Moment hierarchy for the spin-1/2 Heisenberg model on the ruby lattice with the short diagonals of its hexagons, J = (1, 1, 1)

Spins 1/2 sit on the infinite ruby lattice with the short diagonals of its hexagons. Its 2D cell has six sites (A1 to A6), and A2(1,0) is A2 shifted by (1,0) cells. Each cell's 18 bonds form three symmetry classes:
class 1, J₁ = 1: A1–A2(1,0), A1–A4(1,−1), A2–A4(0,−1), A3–A5(0,−1), A3–A6(1,−1), A5–A6(1,0) (making triangles)
class 2, J₂ = 1: A1–A3, A1–A5, A2–A3, A2–A6, A4–A5, A4–A6 (making hexagons)
class 3, J₃ = 1: A1–A2, A1–A4, A2–A4, A3–A5, A3–A6, A5–A6 (short diagonals, making triangles)
H = Σ J Sᵢ·Sⱼ counts each bond once, with ħ = 1. Bound the ground-state energy per site, e.

Bounds and proved ranges are rounded outwards (lower ends down, upper ends up), and a tiny safety margin can shift even round values. Gaps and percentages come from the printed numbers.

Let c₁, c₂, c₃ be the means of ⟨S·S⟩ over each class. Then e = c₁ + c₂ + c₃. Adding angular momenta shows 3c₁ ≥ −3/4 on a triangle (A1, A2(1,0), A4(1,−1)), 2c₂ + c₃ ≥ −3/4 on a triangle (A1, A2, A3) and 3c₃ ≥ −3/4 on a triangle (A1, A2, A4). Multiplying by 1/3, 0.5 and 1/6 and summing gives e ≥ −0.7500.

Any state bounds e from above. These repeat a unit along the given cell vectors, perhaps with commuting or disjoint gates on top, so that interval arithmetic can evaluate them on the infinite lattice.
optimized unit | repeated by | e ≤
six unentangled spins | (1,0) (0,1) | −0.375 + 10⁻⁶
six spins with 18 commuting gates exp(−iθSᶻSᶻ), one a bond, in local axes | (1,0) (0,1) | −0.5025
two 12-site clusters | (2,−2) (1,1) | −0.5181
one 12-site cluster joined by four 3-site gates | (1,0) (1,−2) | −0.5425

The matrix ⟨P†Q⟩ over any list of operators is positive semidefinite in every state. A ground state averaged over symmetries keeps its energy, so entries can be equated under translations and 12 point operations, and many vanish or coincide by spin symmetries and time reversal. Optimizing over the remaining entries, or moments, is a semidefinite program, whose dual certificate is verified in interval arithmetic. The list is centred on A1, with 1 included, and reach is the sum of an operator's sites' distances from the centre, in bonds. For example, with A1, A2(1,0), A3 as sites 0 to 2, the matrix's real part, summed over components, includes
P \ Q | S₀ | S₁ | S₂ | iS₀×S₁ | iS₀×S₂
S₀ | 3/4 | c₁ | c₂ | −c₁ | −c₂
S₁ | c₁ | 3/4 | ⟨S₁·S₂⟩ | c₁ | 0
S₂ | c₂ | ⟨S₁·S₂⟩ | 3/4 | 0 | c₂
iS₀×S₁ | −c₁ | c₁ | 0 | 3/8 − (1/2)c₁ | (1/2)⟨S₁·S₂⟩
iS₀×S₂ | −c₂ | 0 | c₂ | (1/2)⟨S₁·S₂⟩ | 3/8 − (1/2)c₂

rung | operators added (how many) | moments | e ≥ | relative gap to −0.5425 | uncertified c₁, c₂, c₃ | seconds
1 | Sᵢ to reach 1 (7) | 8 | −1.1251 | 107% | −0.38, −0.38, −0.38 | <0.1
2 | Sᵢ to reach 3 (47) | 58 | −1.1251 | 107% | −0.38, −0.38, −0.38 | <0.1
3 | Sᵢ·Sⱼ on bonds to reach 4 (46) | 189 | −0.7501 | 38% | −0.25, −0.25, −0.25 | <0.1
4 | Sᵢ×Sⱼ on bonds to reach 4 (46) | 441 | −0.6544 | 21% | −0.24, −0.21, −0.21 | 0.2
5 | rank-2 SᵢSⱼ on bonds to reach 4 (46) | 441 | −0.6544 | 21% | −0.24, −0.21, −0.21 | 0.3
6 | products of spins two steps apart to reach 2 (75) | 1101 | −0.6432 | 19% | −0.22, −0.21, −0.21 | 0.9
7 | three-spin products to reach 2 (60) | 1364 | −0.6324 | 17% | −0.21, −0.21, −0.21 | 2
8 | Sᵢ·Sⱼ on bonds to reach 6 (115); Sᵢ×Sⱼ on bonds to reach 7 (167); rank-2 SᵢSⱼ on bonds to reach 6 (115); three-spin products to reach 3 (156) | 4427 | −0.6134 | 13% | −0.20, −0.21, −0.21 | 31
Rank 2 is the symmetric traceless part of the tensor product, and pairs two steps apart get all three products. Three-spin products live on connected triples, as Sᵢ(Sⱼ·Sₖ) and Sᵢ·(Sⱼ×Sₖ). The levels of a six-arm star require 2c₁ + 2c₂ + 2c₃ ≥ −2, but rungs 1 and 2 have −2.28 and −2.28. Rung 3 has −1.50.

Starting from rung 7's −0.6324, each group of operators is either dropped or extended by one shell, and the extensions' gains were used to choose rung 8:
operators | e ≥ if dropped | next reach (how many) | moments | e ≥ if extended
Sᵢ | −0.6439 | 4 (81) | 2016 | −0.6321
Sᵢ·Sⱼ on bonds | −0.6329 | 5 (86) | 1689 | −0.6305
Sᵢ×Sⱼ on bonds | −0.6408 | 5 (86) | 2014 | −0.6237
rank-2 SᵢSⱼ on bonds | −0.6324 | 5 (86) | 2339 | −0.6324
products of spins two steps apart | −0.6412 | 3 (165) | 2195 | −0.6299
three-spin products | −0.6432 | 3 (156) | 1986 | −0.6201
Dropping Sᵢ costs most, 0.0115 or 13% of that rung's gap. Of the extensions that were run, that of three-spin products gains most, 0.0123 or 14% of that rung's gap. Adding Sᵢ·Sⱼ on bonds gained 0.375 at first, but only 0.0005 of that is lost by dropping them now.

Rung 8 raises the −0.7500 worked out above to −0.6134, with a separate certificate that isn't printed. So −0.6134 ≤ e ≤ −0.5425, which is 0.1675 to 0.2384 below the unentangled state's −0.375. Diagonalizing 18 sites with periods (1,1) (1,−2) gives an uncertified −0.5835. Minimizing and maximizing a mean under rung 7 and e ≤ −0.5425 bounds it too.
symmetry-averaged mean | rung 8, uncertified | best trial state | proved range
c₁ | −0.195 | −0.144 | −0.251 to −0.045
c₂ | −0.210 | −0.201 | −0.333 to −0.067
c₃ | −0.208 | −0.198 | −0.251 to −0.004
S·S on A1–A6(1,0) (2 steps) | 0.072 | not run | −0.133 to 0.243
S·S on A1–A3(1,0) (2 steps) | 0.047 | not run | −0.165 to 0.151
S·S on A1–A6(2,−1) (3 steps) | −0.079 | not run | ≥ −0.458
S·S on A1–A1(0,1) (3 steps) | −0.077 | not run | not run
S·S on A1–A3(1,1) (4 steps) | 0.024 | not run | not run

At other values of the spin S, rung 7 and a state with commuting gates, its repeating unit and angles chosen afresh for each row, give these bounds, beside the rung's uncertified means, all divided by S²:
S | e/S² ≥ | e/S² ≤ | relative gap | c₁ | c₂ | c₃ | S·S on A1–A6(1,0)
1 | −2.0203 | −1.7564 | 15% | −0.69 | −0.67 | −0.66 | 0.36
3/2 | −1.8431 | −1.6710 | 10% | −0.63 | −0.61 | −0.61 | 0.37
2 | −1.7552 | −1.6282 | 7.8% | −0.59 | −0.58 | −0.58 | 0.38
5/2 | −1.7028 | −1.6025 | 6.3% | −0.57 | −0.56 | −0.56 | 0.38
3 | −1.6681 | −1.5854 | 5.2% | −0.56 | −0.55 | −0.55 | 0.39